Where Temple's bound loses for ¹A₁, ³T₂ and ¹T₂ in H₅³⁺ (centred tetrahedron, R = 3 bohr)

Two electrons move in the continuum around fixed nuclei: H(2), H(3), H(4) and H(5) form a regular tetrahedron, at a distance R from H(1) at its centre, where R = 3. In atomic units Ĥ = h₁ + h₂ + 1/r₁₂, with h = −∇²/2 − 1/r_H(1) − 1/r_H(2) − 1/r_H(3) − 1/r_H(4) − 1/r_H(5). Energies omit the nuclear repulsion, 4·1/3 + 6·1/4.899 ≈ 2.558. The point group is Td, with H(1) at (0, 0, 0) and H(2) at (1.73, 1.73, 1.73) and the others placed by symmetry. In each of the sectors ¹A₁ (totally symmetric), ³T₂ (transforming like z) and ¹T₂, the levels are E₀ ≤ E₁ ≤ …, with each multiplet counted once. How is a trial function's residual spread over kinetic energy, and what does weighting it gain?

Bounds are rounded outwards (lower ones and ρ down, upper ones up), and gaps and percentages come from the printed numbers. Gaps, w and w·m are rounded up, and shares of ‖r‖² down.

Certified lower bounds on the levels of h include −1.8434 (1a₁), −1.4539 (1t₂), −1.3182 (2a₁) and −1.0526 (2t₂). Their sums bound the levels of Ĥ, as the repulsion is positive. Bazley's projection, 1/r₁₂ ≥ (Q r₁₂ Q)⁻¹ with Q spanned by the pairs of 24 orbitals, restores part of it:

sector | some low configurations without repulsion | Bazley's E₀ ≥ | Bazley's E₁ ≥
¹A₁ | (1a₁)² −3.6868, 1a₁ 2a₁ −3.1616, (1t₂)² −2.9078 | −3.2084 | −2.7577
³T₂ | 1a₁ 1t₂ −3.2973, 1a₁ 2t₂ −2.8960, 1t₂ 2a₁ −2.7721 | −2.9981 | −2.5961
¹T₂ | 1a₁ 1t₂ −3.2973, (1t₂)² −2.9078, 1a₁ 2t₂ −2.8960 | −2.9505 | −2.6131

For a normalized ψ of K symmetrized correlated Gaussians, λ = ⟨Ĥ⟩ is an upper bound and r = (Ĥ − λ)ψ is the residual. If λ < ρ ≤ E₁, then (Ĥ − E₀)(Ĥ − ρ) ≥ 0, which gives Temple's E₀ ≥ λ − ‖r‖²/(ρ − λ). Even with half its kinetic energy, h is certified to stay above −2.7. So with T the electrons' kinetic energy and any s > 0, Ĥ + c ≥ (T + s)/2 for c = 5.4 + s/2. Dividing the product by Ĥ + c discounts the residual's short wavelengths, and gives the weighted bound E₀ ≥ λ − μ(ρ + c)/(ρ − λ) for a certified μ ≥ 2⟨r|(T + s)⁻¹|r⟩. Both norms are rounded up far enough to cover the rounding of λ.

Both norms come from m(t) = ⟨r|exp(−tT)|r⟩, in which kinetic energies above about 1/t are damped: ‖r‖² = m(0), and μ must be at least 2∫exp(−st)m(t)dt over t > 0. That integrand is convex, so trapezoids overestimate it, and any μ ≥ Σ w·m will do. The weight w is exp(−st) times the lengths of the intervals beside t, with 2/s for the unbounded one. Each sector's first table has m for several bases, and that sum for the largest, all rounded up. Its second compares some smaller bases' gaps with their error, estimated by the height δ of their λ above the best one.

¹A₁ has ρ = −2.758, s = 1 and c = 5.9:

t | m, K = 4 | m, K = 16 | m, K = 64 | w | w·m
0 | 0.432 | 0.164 | 0.0248 | 0.000100 | 2.48×10⁻⁶
0.0001 | not computed | not computed | 0.00289 | 0.000500 | 1.45×10⁻⁶
0.0005 | not computed | 0.0777 | 0.00102 | 0.00190 | 1.94×10⁻⁶
0.002 | not computed | 0.0360 | 0.000380 | 0.00949 | 3.61×10⁻⁶
0.01 | 0.170 | 0.00993 | 0.000116 | 0.0476 | 5.53×10⁻⁶
0.05 | 0.0538 | 0.00252 | 2.64×10⁻⁵ | 0.181 | 4.78×10⁻⁶
0.2 | 0.0135 | 0.000528 | 5.93×10⁻⁶ | 0.778 | 4.62×10⁻⁶
1 | 0.00121 | 5.85×10⁻⁵ | 4.56×10⁻⁷ | 1.04 | 4.75×10⁻⁷

The sum is at most 2.49×10⁻⁵. With μ = 2.49×10⁻⁵ and λ = −3.192687 the gap is 2.49×10⁻⁵·3.142/0.434687 ≤ 0.000180, against Temple's 0.0248/0.434687 ≤ 0.0571. So E₀ ∈ [−3.192867, −3.192687].

K | λ | δ | ‖r‖² | μ | Temple gap/δ | weighted gap/δ
1 | −3.076 | 0.117 | 0.537 | 0.168 | 14 | 14
2 | −3.136 | 0.0567 | 0.524 | 0.0908 | 24 | 13
4 | −3.176 | 0.0167 | 0.432 | 0.0341 | 62 | 15
8 | −3.1869 | 0.00579 | 0.309 | 0.0123 | 124 | 16

³T₂ has ρ = −2.597, s = 1 and c = 5.9:

t | m, K = 8 | m, K = 32 | m, K = 128 | w | w·m
0 | 0.296 | 0.0833 | 0.0142 | 2.00×10⁻⁵ | 2.84×10⁻⁷
2×10⁻⁵ | not computed | not computed | 0.00206 | 0.000100 | 2.06×10⁻⁷
0.0001 | not computed | not computed | 0.000662 | 0.000480 | 3.18×10⁻⁷
0.0005 | not computed | 0.0141 | 0.000220 | 0.00190 | 4.18×10⁻⁷
0.002 | 0.126 | 0.00499 | 8.58×10⁻⁵ | 0.00949 | 8.15×10⁻⁷
0.01 | 0.0475 | 0.00176 | 2.80×10⁻⁵ | 0.0476 | 1.34×10⁻⁶
0.05 | 0.0151 | 0.000566 | 8.78×10⁻⁶ | 0.181 | 1.59×10⁻⁶
0.2 | 0.00483 | 0.000159 | 2.15×10⁻⁶ | 0.778 | 1.68×10⁻⁶
1 | 0.000741 | 1.48×10⁻⁵ | 1.80×10⁻⁷ | 1.04 | 1.88×10⁻⁷

The sum is at most 6.84×10⁻⁶. With μ = 6.84×10⁻⁶ and λ = −2.9922704 the gap is 6.84×10⁻⁶·3.303/0.3952704 ≤ 0.0000572, against Temple's 0.0142/0.3952704 ≤ 0.0360. So E₀ ∈ [−2.9923276, −2.9922704].

K | λ | δ | ‖r‖² | μ | Temple gap/δ | weighted gap/δ
2 | −2.920 | 0.0723 | 0.572 | 0.112 | 24 | 16
4 | −2.971 | 0.0213 | 0.487 | 0.0399 | 61 | 17
8 | −2.9865 | 0.00577 | 0.296 | 0.0114 | 132 | 17
16 | −2.9911 | 0.00117 | 0.187 | 0.00259 | 406 | 19
32 | −2.99208 | 0.000190 | 0.0833 | 0.000442 | 1110 | 19

¹T₂ has ρ = −2.614, s = 1 and c = 5.9:

t | m, K = 8 | m, K = 32 | m, K = 128 | w | w·m
0 | 0.384 | 0.106 | 0.0192 | 0.000100 | 1.92×10⁻⁶
0.0001 | not computed | not computed | 0.00141 | 0.000500 | 7.05×10⁻⁷
0.0005 | not computed | 0.0238 | 0.000500 | 0.00190 | 9.50×10⁻⁷
0.002 | 0.194 | 0.00914 | 0.000185 | 0.00949 | 1.76×10⁻⁶
0.01 | 0.0805 | 0.00308 | 5.15×10⁻⁵ | 0.0476 | 2.46×10⁻⁶
0.05 | 0.0225 | 0.000934 | 1.50×10⁻⁵ | 0.181 | 2.72×10⁻⁶
0.2 | 0.00659 | 0.000253 | 3.69×10⁻⁶ | 0.778 | 2.88×10⁻⁶
1 | 0.000888 | 2.34×10⁻⁵ | 2.74×10⁻⁷ | 1.04 | 2.85×10⁻⁷

The sum is at most 1.37×10⁻⁵. With μ = 1.37×10⁻⁵ and λ = −2.939979 the gap is 1.37×10⁻⁵·3.286/0.325979 ≤ 0.000139, against Temple's 0.0192/0.325979 ≤ 0.0589. So E₀ ∈ [−2.940118, −2.939979].

K | λ | δ | ‖r‖² | μ | Temple gap/δ | weighted gap/δ
1 | −2.784 | 0.156 | 0.651 | 0.205 | 25 | 25
2 | −2.851 | 0.0890 | 0.663 | 0.143 | 31 | 22
4 | −2.911 | 0.0290 | 0.581 | 0.0532 | 67 | 20
16 | −2.9378 | 0.00218 | 0.255 | 0.00488 | 361 | 23
32 | −2.93967 | 0.000309 | 0.106 | 0.000723 | 1053 | 24

At most 2.72 m(t) of ‖r‖² can lie at kinetic energies T < 1/t, so the rest lies higher. That share is shown for the largest basis, using a lower bound on its ‖r‖². The table also gives the factors by which the error and the two norms fall as K grows, and the enclosure's width relative to the ionization energy (the ion's ground energy, from a separate trial function, less this level's upper bound: −1.843 + 3.192 = 1.349 for ¹A₁, −1.843 + 2.992 = 1.149 for ³T₂, −1.843 + 2.939 = 1.096 for ¹T₂).

sector | share of ‖r‖² | K | δ falls by | μ by | ‖r‖² by | width | seconds for the largest basis
¹A₁ | 1 − 2.72·0.00102/0.0247 ≥ 88% at T > 2000 | 2 → 8 | 9.8 | 7.4 | 1.7 | 0.013% | 81
³T₂ | 1 − 2.72·0.000662/0.0141 ≥ 87% at T > 10000 | 8 → 32 | 30 | 26 | 3.6 | 0.0050% | 110
¹T₂ | 1 − 2.72·0.00141/0.0191 ≥ 79% at T > 10000 | 4 → 32 | 94 | 74 | 5.5 | 0.013% | 100